The order of the low levels of Be₂⁶⁺ at R = 0.8 bohr

Two electrons move in the continuum around fixed nuclei: Be(1) and Be(2) are a distance R apart, where R = 0.8. In atomic units Ĥ = h₁ + h₂ + 1/r₁₂, with h = −∇²/2 − 4/r_Be(1) − 4/r_Be(2). Energies omit the nuclear repulsion, 16/0.8 = 20. The point group is D∞h, of whose rotations about the z axis only multiples of 45° are used to sort the states. Levels are numbered 1¹Σg⁺, 2¹Σg⁺, … in each sector. How much of their order can be proved?

Bounds are rounded outwards (lower ones down, upper ones up). Gaps come from the printed numbers.

The states of h below −2.82 are counted by the eigenvalues above 1 of its Birman–Schwinger kernel. Expanding that in 1300 Sturmians, with a bound on the rest, shows that eigenvalue number 14 is at most 0.948, so there are only 13: 3×σg + 2×σu + 2×πu + πg + δg. Gaussian orbitals |i⟩ approximate those, and 2×σg + πg + σu + πu more allow for correlation. Bounds on their residuals prove h ≥ Σ eᵢ|i⟩⟨i| − 2.82(1 − P), where P projects on all 20. These are the main ones used below, with their radius about the centre of charge and their e:

orbital | √⟨r²⟩ | e
1σg | 0.505 | −14.134
1σu | 0.600 | −11.237
1πu | 0.917 | −6.061
2σg | 1.29 | −4.994
3σg | 1.1 | −4.210
2σu | 1.5 | −4.029
1πg | 1.4 | −3.682

Without repulsion a configuration has its bare energy, the sum of its e. A state with an electron outside P is only known to lie above −14.134 − 2.82 = −16.954, a ceiling on every bound from these orbitals. Bazley's projection restores part of the repulsion: by Cauchy–Schwarz, 1/r₁₂ is at least the operator that is (Q r₁₂ Q)⁻¹ on a set Q of configurations and 0 elsewhere, so that replacement lowers every level. Here Q holds all 400 products, and the true Ĥ in the same space gives upper bounds (11 s). Each gap is relative to the level's distance below the one-electron ion at −14.132.

level | leading configuration (uncertified) | its bare energy | lower | upper | gap
1¹Σg⁺ | (1σg)² 98% | −14.134 − 14.134 = −28.268 | −26.453 | −26.336 | 0.96%
1³Σu⁺ | 1σg 1σu over 99% | −14.134 − 11.237 = −25.371 | −24.169 | −24.144 | 0.25%
1¹Σu⁺ | 1σg 1σu 98% | −14.134 − 11.237 = −25.371 | −23.106 | −22.842 | 3.0%
2¹Σg⁺ | (1σu)² 96% | −11.237 − 11.237 = −22.474 | −20.743 | −20.555 | 2.9%
1³Πu | 1σg 1πu 99% | −14.134 − 6.061 = −20.195 | −19.110 | −19.078 | 0.65%
1¹Πu | 1σg 1πu 98% | −14.134 − 6.061 = −20.195 | −18.956 | −18.874 | 1.7%
1³Σg⁺ | 1σg 2σg over 99% | −14.134 − 4.994 = −19.128 | −18.286 | −18.257 | 0.70%
3¹Σg⁺ | 1σg 2σg 98% | −14.134 − 4.994 = −19.128 | −18.192 | −18.115 | 1.9%
2³Σu⁺ | 1σg 2σu over 99% | −14.134 − 4.029 = −18.163 | −17.423 | −17.389 | 1.0%
2³Σg⁺ | 1σg 3σg over 99% | −14.134 − 4.210 = −18.344 | −17.394 | −17.309 | 2.7%
2¹Σu⁺ | 1σg 2σu 97% | −14.134 − 4.029 = −18.163 | −17.373 | −17.305 | 2.1%
4¹Σg⁺ | 1σg 3σg 98% | −14.134 − 4.210 = −18.344 | −17.318 | −17.153 | 5.5%
1¹Πg | 1σg 1πg 93% | −14.134 − 3.682 = −17.816 | −17.023 | −16.963 | 2.1%
1³Πg | 1σg 1πg 97% | −14.134 − 3.682 = −17.816 | −17.022 | −16.963 | 2.1%

The same calculation puts every other level at −16.954 or above, so exactly 6·1 + 2·2 + 4·3 + 2·6 = 34 states lie lower, counting each level's spin and spatial degeneracy. The proved order is 1¹Σg⁺ < 1³Σu⁺ < 1¹Σu⁺ < 2¹Σg⁺ < 1³Πu < 1¹Πu < 1³Σg⁺ < 3¹Σg⁺ < {2³Σu⁺, 2³Σg⁺, 2¹Σu⁺, 4¹Σg⁺} < {1¹Πg, 1³Πg}, with chains of overlapping enclosures in braces. Within braces, 2³Σu⁺ lies below 2¹Σu⁺ and 4¹Σg⁺. Repulsion puts 2³Σu⁺ below 4¹Σg⁺, although 1σg 2σu starts 0.181 above 1σg 3σg.

Separate Temple–Lehmann bounds with correlated Gaussians narrow 1¹Σg⁺ to [−26.3430618, −26.3430330], 1³Σu⁺ to [−24.1457609, −24.1457442] and 1¹Σu⁺ to [−22.8608444, −22.8608121].

Where one configuration makes up at least half of both a triplet and a singlet of the same symmetry, the best of these enclosures test Hund's rule. The means are those of the pure configuration in each spin:

configuration | levels | ⟨r₁₂⟩ | ⟨1/r₁₂⟩ | singlet − triplet | lower level
1σg 1σu | 1³Σu⁺, 1¹Σu⁺ | 0.906, 0.513 | 1.24, 2.65 | [1.2848998, 1.2849488] | triplet
1σg 1πu | 1³Πu, 1¹Πu | 1.02, 0.919 | 1.15, 1.40 | [0.122, 0.236] | triplet
1σg 2σg | 1³Σg⁺, 3¹Σg⁺ | 1.31, 1.28 | 0.888, 1.05 | [0.065, 0.171] | triplet
1σg 2σu | 2³Σu⁺, 2¹Σu⁺ | 1.51, 1.50 | 0.788, 0.891 | [0.016, 0.118] | triplet
1σg 3σg | 2³Σg⁺, 4¹Σg⁺ | 1.15, 1.13 | 1.06, 1.22 | [−0.009, 0.241] | undecided
1σg 1πg | 1³Πg, 1¹Πg | 1.35, 1.34 | 0.883, 0.939 | [−0.060, 0.059] | undecided